A strict-correlation bound on the ground state of three electrons hopping on 10 sites of a triangular lattice

A finite lattice model has three spin-½ electrons, at most two per site. Along two unit vectors at 60°, the sites are A (1,0), B (2,0), C (0,1), D (1,1), E (2,1), F (0,2), G (1,2), H (2,2), J (3,2), K (1,3):

   A B
  C D E
   F G H J
      K

The softened Coulomb pair energy 180/(r + 2) is rounded to w = 60, 48, 45, 39, 36, 33, 32 at squared distances r² = 1, 3, 4, 7, 9, 12, 13. A pair on one site has w = 90. An attraction −w to each of C, G and J (−90 on the site itself) gives the rounded site energies v = A −138, B −135, C −170, D −159, E −153, F −156, G −183, H −159, J −167, K −147. With n_i counting the particles on site i, the Hamiltonian is Ĥ = T + Σ v_i n_i + W, where W is the total repulsion and T hops with amplitude −t = −5 along the bonds AB, AC, AD, BD, BE, CD, CF, DE, DF, DG, EG, EH, FG, GH, GK, HJ, HK. E₀ is its lowest eigenvalue.

Bounds are rounded outwards (lower ones down, upper ones up). Gaps come from the printed numbers.

The pair energies are
   A  B  C  D  E  F  G  H  J  K
A 90 60 60 60 48 48 45 39 33 36
B    90 48 60 60 45 48 45 39 39
C       90 60 45 60 48 39 32 39
D          90 60 60 60 48 39 45
E             90 48 60 60 48 48
F                90 60 45 36 48
G                   90 60 45 60
H                      90 60 60
J                         90 48
K                            90

Upper bounds. Without hopping, the best configuration (list of occupied sites) is CGJ, with repulsion 48 + 32 + 45 = 125 and site energy −520, so E₀ ≤ −395. A trial vector from diagonalizing 450 states of least |S_z| gives E₀ ≤ −404.37, with ⟨n⟩ = A 0.04, B 0.01, C 0.86, D 0.11, E 0.04, F 0.08, G 0.82, H 0.06, J 0.97, K 0.02 (rounding makes them total 3.01). Gaps are relative to the 9.37 that hopping gains.

Lower bounds. For any potential u, Ĥ = (T + Σ (v_i + u_i) n_i) + (W − Σ u_i n_i). The first part describes free fermions, and is at least the sum of its lowest filled levels, which are rounded down here. The second is classical, and is at least its minimum over the 210 configurations.
1. Take u = 0. The filled levels sum to −2·188.59 − 174.61 = −551.79. The classical minimum is 117, at AFJ (tied with AJK). So E₀ ≥ −434.79 (gap 325%).
2. Take u = −v, which leaves bare hopping. The filled levels sum to −2·19.51 − 10.86 = −49.88. The classical minimum is 125 − 520 = −395, at CGJ. So E₀ ≥ −444.88 (gap 432%).
3. Take the mean field of the trial occupations, Σ_{j≠i} w_ij ⟨n_j⟩ + 45⟨n_i⟩, rounded and shifted: u = (15, 14, 5, 35, 31, 31, 20, 35, 0, 23). The filled levels sum to −2·168.54 − 167.48 = −504.56. The classical minimum is 132 − 81 = 51, at AFH. So E₀ ≥ −453.56 (gap 525%).
4. Maximize over u, which is Kohn–Sham theory with the strictly correlated functional, and round: u = (3, 6, 5, 24, 20, 11, 20, 18, 0, 7). The filled levels sum to −2·170.92 − 168.06 = −509.90. The classical minimum is 132 − 32 = 100, at AFH (tied with 9 others). So E₀ ≥ −409.90 (gap 59%).

Before u is rounded, mixtures of the free ground states and of the classical minima share one density, A 0.04, B 0.01, C 0.82, D 0.13, E 0.04, F 0.16, G 0.79, H 0.11, J 0.85, K 0.04 (uncertified; rounding makes them total 2.99). The determinant of the filled levels is itself a trial state, with energy at most −389.2, which is worse than not hopping at all. The gap of 5.53 has two sources: the trial vector lies 3.63 above step 4's sum of levels and 1.90 above its classical minimum. Eight of the vector's likeliest configurations are
configuration | repulsion W | Σu | W − Σu above its minimum | probability
CGJ | 48 + 32 + 45 = 125 | 25 | 0 | 0.675
DGJ | 60 + 39 + 45 = 144 | 44 | 0 | 0.045
CDJ | 60 + 32 + 39 = 131 | 29 | 2 | 0.040
FGJ | 60 + 36 + 45 = 141 | 31 | 10 | 0.032
CEJ | 45 + 32 + 48 = 125 | 25 | 0 | 0.031
CFJ | 60 + 32 + 36 = 128 | 16 | 12 | 0.028
AGJ | 45 + 33 + 45 = 123 | 23 | 0 | 0.027
CHJ | 39 + 32 + 60 = 131 | 23 | 8 | 0.026

Changing the hopping, with u optimized anew and each gap relative to that hopping's gain:
t | E₀ ≥, with u = 0 | E₀ ≥, best u | E₀ ≤ | gap
1 | −419.6 | −395.568 | −395.313 | 81%
3 | −424.8 | −400.42 | −398.09 | 75%
5 | −434.8 | −409.90 | −404.37 | 59%
10 | −472.8 | −445.70 | −434.67 | 28%
30 | −662.5 | −631.99 | −618.52 | 6.0%
100 | −1357.1 | −1326.06 | −1312.39 | 1.5%